One electron on the bare nuclei of C₃H₈O (SMILES CCOC)

The 12 nuclei of C₃H₈O are fixed by this idealized Z-matrix, in bohr and degrees:
C1
C2 C1 2.85
O3 C2 2.7 C1 108
C4 O3 2.7 C2 112 C1 180
H5 C1 2.05 C2 111 O3 180
H6 C1 2.05 C2 111 O3 60
H7 C1 2.05 C2 111 O3 −60
H8 C2 2.05 C1 110 H5 −60
H9 C2 2.05 C1 110 H5 60
H10 C4 2.05 O3 110 C2 −60
H11 C4 2.05 O3 110 C2 60
H12 C4 2.05 O3 108 C2 180
One nonrelativistic electron in ℝ³ has H = −½Δ − Σ Zᵢ/rᵢ in atomic units. We enclose the deepest levels of this ion, C₃H₈O³³⁺.

Bounds are rounded outwards (lower ones down, upper ones up). Percentages come from the printed numbers.

Near a nucleus Z, the other 11 attract by Φ + U₁ + U₂ + …, where the multipole Uₗ has the angular mean square (Mₗrˡ)²/(2l+1), so M₁ is the field. Its 1s level should be near e = −Z²/2 − Φ. Distances are shown rounded, but all sums use them unrounded.
C1: Φ = 6/2.85 + 8/4.49 + 6/6.95 + 3×1/2.05 + 2×1/4.04 + 2×1/7.56 + 1/8.35 ≈ 7.093, so e ≈ −25.093. The fields, 0.74 from C2, 0.40 from O3, 0.24 from H5, 0.24 from H6 and 7 more, combine to M₁ = 1.11; M₂ = 0.249 and M₃ = 0.201.
C2: Φ = 6/2.85 + 8/2.7 + 6/4.48 + 3×1/4.06 + 2×1/2.05 + 2×1/4.96 + 1/6.22 ≈ 8.686, so e ≈ −26.686. The fields, 1.1 from O3, 0.74 from C1, 0.30 from C4, 0.24 from H8 and 7 more, combine to M₁ = 1.06; M₂ = 0.348 and M₃ = 0.274.
O3: Φ = 6/4.49 + 2×6/2.7 + 1/6.29 + 2×1/4.99 + 4×1/3.91 + 1/3.86 ≈ 7.623, so e ≈ −39.623. The fields, 0.82 from C2, 0.82 from C4, 0.30 from C1, 0.067 from H12 and 7 more, combine to M₁ = 1.12; M₂ = 0.461 and M₃ = 0.194.
C4: Φ = 6/6.95 + 6/4.48 + 8/2.7 + 1/8.51 + 2×1/7.52 + 2×1/4.96 + 3×1/2.05 ≈ 7.417, so e ≈ −25.417. The fields, 1.1 from O3, 0.30 from C2, 0.24 from H10, 0.24 from H11 and 7 more, combine to M₁ = 1.35; M₂ = 0.355 and M₃ = 0.250.

Cutting space into disjoint balls and their exterior, with Neumann conditions, lowers every level. For a nucleus alone in a ball of radius d, the slopes of hydrogen's regular s and p solutions at Zd give floors, in units of Z²: O (d = 0.9) has its first two levels above −0.501×64 and −0.167×64; C (d = 0.9) has its first two levels above −0.504×36 and −0.183×36; H (d = 0.6) has no level under −2.557. In O3's ball the others attract by at most Σ Z/(distance − 0.9) ≈ 6/3.59 + 2×6/1.8 + 1/5.39 + 2×1/4.09 + 4×1/3.01 + 1/2.96, which rounds up to 10.7. The exterior's potential is harmonic, so it is lowest on some ball's surface. For each ball, here are that attraction, the floors under its first two levels, and the floor under the potential on its surface.
ball | others | first | second | surface
C1 | 10.0 | −28.2 | −16.6 | −16.7
C2 | 12.6 | −30.8 | −19.2 | −19.3
O3 | 10.7 | −42.8 | −21.4 | −19.6
C4 | 10.7 | −28.9 | −17.3 | −17.4
H8 (the worst H) | 11.4 | −14.0 | – | −13.1
So at most 4 levels lie under ρ = −21.4, set by O3's second level, and the ground energy is at least −42.8, against −578 for the united atom.

With that count, Temple's lower bound lies about σ²/(−21.4 − e) under the energy of a trial function with variance σ². A plain 1s has σ² ≈ M₁²/Z² + 9M₂²/2Z⁴ + 45M₃²/Z⁶. The factor 1 + Σ Uₗ(1/(lZ²) + r/((l+1)Z)), over l ≤ L, cancels those multipoles and gains about 9M₁²/4Z⁴ + 15M₂²/2Z⁶ + 525M₃²/8Z⁸.
C1: σ² ≈ 1.11²/36 + 0.249²/288 + 0.201²/1037 ≈ 0.034, and with every remainder bounded it is at most 0.035, costing 0.035/3.69 = 0.0095. Polarizing gains 0.0021 + 1.0×10⁻⁵ + 1.6×10⁻⁶, and leaves σ² ≤ 0.00046, 0.00011, 5.7×10⁻⁵ for L = 1, 2, 3.
C2: σ² ≈ 1.06²/36 + 0.348²/288 + 0.274²/1037 ≈ 0.032, and with every remainder bounded it is at most 0.032, costing 0.032/5.29 = 0.0060. Polarizing gains 0.0020 + 1.9×10⁻⁵ + 2.9×10⁻⁶, and leaves σ² ≤ 0.00065, 0.00015, 5.2×10⁻⁵ for L = 1, 2, 3.
O3: σ² ≈ 1.12²/64 + 0.461²/910 + 0.194²/5825 ≈ 0.020, and with every remainder bounded it is at most 0.020, costing 0.020/18.2 = 0.0011. Polarizing gains 0.00069 + 6.1×10⁻⁶ + 1.5×10⁻⁷, and leaves σ² ≤ 0.00025, 1.2×10⁻⁵, 3.9×10⁻⁶ for L = 1, 2, 3.
C4: σ² ≈ 1.35²/36 + 0.355²/288 + 0.250²/1037 ≈ 0.051, and with every remainder bounded it is at most 0.052, costing 0.052/4.02 = 0.013. Polarizing gains 0.0032 + 2.0×10⁻⁵ + 2.4×10⁻⁶, and leaves σ² ≤ 0.00091, 0.00021, 0.00012 for L = 1, 2, 3.

Lehmann's method treats the 4 functions together: if (H−λ)(H−ρ) is negative on the span of m of them, m levels lie between λ and ρ. Terms between sites are bounded by Cauchy–Schwarz. This and Ritz's upper bounds take 0.5 s of interval arithmetic. The table has each level's enclosure without polarization, its widths before rounding as L grows, and the best enclosure.
level | near | L=0 | widths at L=1, 2, 3 | best | width/Φ
1 | O3 | [−39.6240, −39.6228] | 1×10⁻⁵, 6×10⁻⁷, 2×10⁻⁷ | [−39.6235416, −39.6235413] | 4×10⁻⁶%
2 | C2 | [−26.6922, −26.6861] | 0.0001, 3×10⁻⁵, 1×10⁻⁵ | [−26.688079, −26.688068] | 0.0001%
3 | C4 | [−25.430, −25.416] | 0.0002, 5×10⁻⁵, 3×10⁻⁵ | [−25.42007, −25.42003] | 0.0005%
4 | C1 | [−25.1022, −25.0927] | 0.0001, 3×10⁻⁵, 1×10⁻⁵ | [−25.09495, −25.09493] | 0.0003%

The C levels spread over at least 1.59, from C2 up to C1. To more digits C4's e is in [−25.4168177, −25.4168176], so level 3 lies between 0.00321 and 0.00326 below it. The balls' −42.8 was 8.0% too low.